Glauber dynamics of the Ising ferromagnet in a field on the Shastry–Sutherland lattice

Every site of the Shastry–Sutherland lattice (each site has 4 axial bonds and 1 diagonal bond) has a spin + or −. A configuration's weight has a factor 5/3 per bond with equal spins and 2 per +. At rate 1 each site is redrawn given the rest. Bound the generator's least nonzero decay rate Δ, for all large periodic systems whose sides are multiples of 6 cells.

All bounds and ranges are rounded outwards (lower limits down, upper ones up). The percentage width comes from the printed bounds.

Dobrushin's bound. A one-site difference between two coupled copies heals at rate 1. It spreads to a neighbour no faster than its influence, the total variation by which it changes that neighbour's law. So Δ ≥ 1 − Σ influence. Throughout, outside neighbours are treated as independent, even if shared or adjacent, which only adds cases. A site's law, as one neighbour (the partner) changes, with one row for each value of its odds:
other neighbours | odds +:− without the partner | P(+) if the partner is +, − | influence (decimals rounded up)
axial bond:
axial +++, diagonal + | 1250:81 | 6250/6493, 250/277 | 0.0601
axial +++, diagonal − | 50:9 | 250/277, 10/13 | 480/3601
axial ++−, diagonal − | 2:1 | 10/13, 6/11 | 32/143
axial +−−, diagonal − | 18:25 | 6/11, 54/179 | 480/1969
axial −−−, diagonal − | 162:625 | 54/179, 486/3611 | 0.1671
diagonal bond:
axial ++++ | 1250:81 | 6250/6493, 250/277 | 0.0601
axial +++− | 50:9 | 250/277, 10/13 | 480/3601
axial ++−− | 2:1 | 10/13, 6/11 | 32/143
axial +−−− | 18:25 | 6/11, 54/179 | 480/1969
axial −−−− | 162:625 | 54/179, 486/3611 | 0.1671
With the largest influences rounded up, 1 − (4·0.2438 + 1·0.2438) is about −0.22, so it fails.

Pairs. Minus the generator is a sum H of projectors hₓ = 1 − (conditional average over site x), which commute unless adjacent, so H² ≥ H + Σ{h,h′} over bonds. Also {h,h′} ≥ −c(h + h′), with c the two sites' maximal correlation given the rest. The largest distinct values:
bond | their odds without each other | joint weights | c²
axial | 18:25, 18:25 | [[324,270], [270,625]] | 129600²/(594·895·594·895) = 0.0594
diagonal | 18:25, 18:25 | [[324,270], [270,625]] | 129600²/(594·895·594·895) = 0.0594
So the largest c on each bond equals the largest influence, and this gains nothing on Dobrushin.

Clusters. A semidefinite program shares the products in H² among the bonds and the connected sets of k sites, so that each set's Σb{h,h′} + Σah is ≥ 0 for every boundary. Then Δ ≥ 1 − Σa, summed over the sets that contain a site.
k | shapes | boundary cases | Δ ≥ (each a constant) | Δ ≥ (each a depends on the neighbours) | unknowns in the latter | seconds
2 | 2 | 30 | fails (≈ −0.22) | fails (≈ −0.046) | 20 | 0.02
3 | 3 | 230 | fails (≈ −0.17) | 0.0159 | 113 | 0.4
4 | 9 | 1610 | fails (≈ −0.11) | 0.0620 | 377 | 22
Without the positive products of non-neighbours, k = 4 gives 0.0336.

Upper bound. Δ ≤ ⟨H²⟩/⟨H⟩ for any test function. Take Σεₓuₓ, with u = 1, −1 on +, − and ε of one sign. With dₓ = hₓuₓ, the ratio is 1 + 2Σ_bonds Re(ε*ε′)⟨dd′⟩/Σ_sites |ε|²⟨d²⟩. Each average lies between its extremes over all boundary conditions of a surrounding patch:
patch | ⟨d²⟩ | ⟨dd′⟩ axial | ⟨dd′⟩ diagonal | Δ ≤
9 sites (0.02 s) | 0.199 to 0.686 | −0.138 to −0.015 | −0.145 to −0.016 | 0.890
14 sites (0.06 s) | 0.204 to 0.587 | −0.109 to −0.016 | −0.117 to −0.017 | 0.863
20 sites (2 s) | 0.209 to 0.415 | −0.0675 to −0.0176 | −0.0643 to −0.0186 | 0.786
Per cell, the last is 1 + (−16·0.0176 − 4·0.0186)/(4·0.415). So 0.0620 ≤ Δ ≤ 0.786, a width of 92% of the upper bound.